Finite-size gap criteria for a qutrit chain with a matrix-product ground state

On an infinite chain with the states |0⟩, |1⟩, |2⟩, Ω has amplitudes ⋯A(s₁)A(s₂)⋯, where
A(0) = [[1,−1], [−1,−2]]
A(1) = [[1,1], [2,−1]]
A(2) = [[1,1], [1,1]]
In H = Σhᵢ, each h projects 2 adjacent sites on the kernel of their density matrix in Ω. Bound the bulk gap Δ.

All bounds are rounded outwards (lower ones down, upper ones up). The percentage width comes from the printed bounds, as does the percentage after “at least”, which is rounded down.

The entries of A(s₁)A(s₂) give the 2-site states that occur in Ω:
(1,1): 2|00⟩ − |01⟩ + 3|11⟩ + 2|12⟩ + 3|21⟩ + 2|22⟩
(1,2): |00⟩ + 2|01⟩ − 3|10⟩ + 2|12⟩ − 3|20⟩ + 2|22⟩
(2,1): |00⟩ − 5|01⟩ − 3|02⟩ + 3|10⟩ + |12⟩ + 3|21⟩ + 2|22⟩
(2,2): 5|00⟩ + |01⟩ − 3|02⟩ + 3|11⟩ + |12⟩ − 3|20⟩ + 2|22⟩
They span 4 of 9 dimensions. Products of length 2 span all 2×2 matrices and 3 sites have exactly 4 zero-energy states. So on any longer stretch those differ only by their end indices, and Ω is the infinite chain's only one. The range of h is the orthogonal complement, spanned by these vectors:
|02⟩ + |10⟩ − |20⟩
2|01⟩ − |02⟩ + |10⟩ − |11⟩ + |12⟩ + |20⟩ + |21⟩
|10⟩ + 3|12⟩ + |20⟩ − 2|21⟩
|02⟩ + |10⟩ + |20⟩ − 2|21⟩ + 3|22⟩
3|00⟩ − |01⟩ + 2|02⟩ − 2|11⟩ + |12⟩ + |20⟩ − |21⟩

H² is H plus anticommutators, and only those of overlapping terms can be negative. Projectors obey {h₁,h₂} ≥ −c(h₁ + h₂), where c² is the largest eigenvalue x < 1 of h₁h₂. Its distinct blocks with such an x above 0:
On the 27 states connected to |000⟩ h₁ and h₂ have ranks 15 and 15; x = 0.808
So c ≤ 0.899: H² ≥ (1 − 2c)H has coefficient −0.798 and fails.

Finite-size criteria. Let εₘ be the least nonzero level of m consecutive terms. Here ε₅ ≥ 0.0490, so for weights wⱼ the translates of (Σwⱼhⱼ)² sum to at least ε₅(Σwⱼ)²H/5, by Cauchy–Schwarz. That sum counts the products of terms n apart with weight qₙ = Σwⱼwⱼ₊ₙ. Compared with q₁H², it lacks only products of commuting terms, which are ≥ 0, and h² = h bounds its excess.
Knabe's flat weights: w = (1, 1, 1, 1, 1), q = (5, 4, 3, 2, 1), so 4H² + H ≥ (5²/5)·0.0490H, which is empty unless ε₅ > 1/5.
Gosset and Mozgunov's j(m + 1 − j): w = (5, 8, 9, 8, 5), q = (259, 224, 154, 80, 25), so 224H² + 35H ≥ (35²/5)·0.0490H, which is empty unless ε₅ > 1/7.

The transfer map E(X) = ΣA(s)XA(s)ᵀ is [[3,1,1,3], [2,−2,4,2], [2,4,−2,2], [6,1,1,6]] on X₁₁,X₁₂,X₂₁,X₂₂. From (x + 6)x(x − 1)(x − 10) = 0 its top eigenvalue is λ = 10, with left eigenvector L = [[4,1], [1,4]] and right R = [[7,5], [5,13]]. The next in modulus is −6, so the correlation length is 1.96.

One site has density matrix [[64,−12,−45], [−12,36,30], [−45,30,50]]/150. A single mode Σₓe^(ikx)(Oₓ − ⟨O⟩)Ω is orthogonal to Ω, so Δ is at most its energy f/S, where f and S are the Fourier sums over all x of ⟨O₀†HOₓ⟩ and of the connected Cₓ = ⟨O₀†Oₓ⟩. Cₓ and S come from unrounded values:
O | ⟨O⟩ | C₀, C₁, C₂ | f | k | S | Δ ≤
|0⟩⟨0| | 32/75 | 0.245, 251/5625, 11/9000 | 0.2972 + 0.01916 cos k | 0 | 0.3366 | 0.940
|0⟩⟨1| | −2/25 | 146/625, −347/5000, 127/2000 | 0.1782 + 0.007001 cos k | π | 0.6788 | 0.253
|0⟩⟨2| | −3/10 | 73/300, 0, 21/1000 | 0.2155 + 0.06565 cos k | π | 209/600 | 0.431
|1⟩⟨0| | −2/25 | 788/1875, −347/5000, 127/2000 | 0.297 + 0.0351 cos k | π | 0.865 | 0.303
|1⟩⟨1| | 6/25 | 114/625, 81/2500, 0 | 432929/2313600 − (42301/2313600) cos k | 0 | 309/1250 | 0.684
|1⟩⟨2| | 1/5 | 22/75, 1/50, 7/500 | 0.2406 + 0.01438 cos k | π | 523/1650 | 0.714
|2⟩⟨0| | −3/10 | 101/300, 0, 21/1000 | 0.3873 − 0.02126 cos k | π | 53/120 | 0.926
|2⟩⟨1| | 1/5 | 1/5, 1/50, 7/500 | 0.2207 + 0.01240 cos k | 0 | 467/1800 | 0.899
|2⟩⟨2| | 1/3 | 2/9, 1/45, 1/450 | 0.2833 − 0.05356 cos k | 0 | 22/81 | 0.846
Optimizing a plane wave of one tensor B that replaces the A's on 1, 2, 3, 4, 5 sites (8, 24, 72, 216, 648 parameters, 3 s) gives Δ ≤ 0.0281, 0.0272, 0.0268, 0.0267, 0.0266 at k = π.

The lower bounds from each length follow, but no length makes a finite-size criterion positive. A semidefinite program also finds a γ for which H² − γH splits into positive m-term pieces and positive distant products, so Δ ≥ γ.
m | largest matrix | εₘ ≥ | unknowns in the program | γ | seconds
2 | 27 | 0.1011 | 15 | fails (≈ −0.20) | 0.01
3 | 81 | 0.0716 | 276 | 0.0187 | 0.1
4 | 243 | 0.0572 | 3003 | 0.0240 | 10
5 | 729 | 0.0490 | – | not run | 0.7

So 0.0240 ≤ Δ ≤ 0.0266, a width of 9.8% of the upper bound. The level ε₅ exceeds Δ by at least 84%.

Multiplying A(0) by t and rebuilding h gives these brackets, from γ on 3 terms and B on 4 sites:
t | correlation length | Δ
1/3 | 1.38 | 0 to 0.0362
1/2 | 1.53 | 0.0156 to 0.0378
1 | 1.96 | 0.0187 to 0.0267
2 | 2.03 | 0 to 0.00778
3 | 1.91 | 0 to 0.00251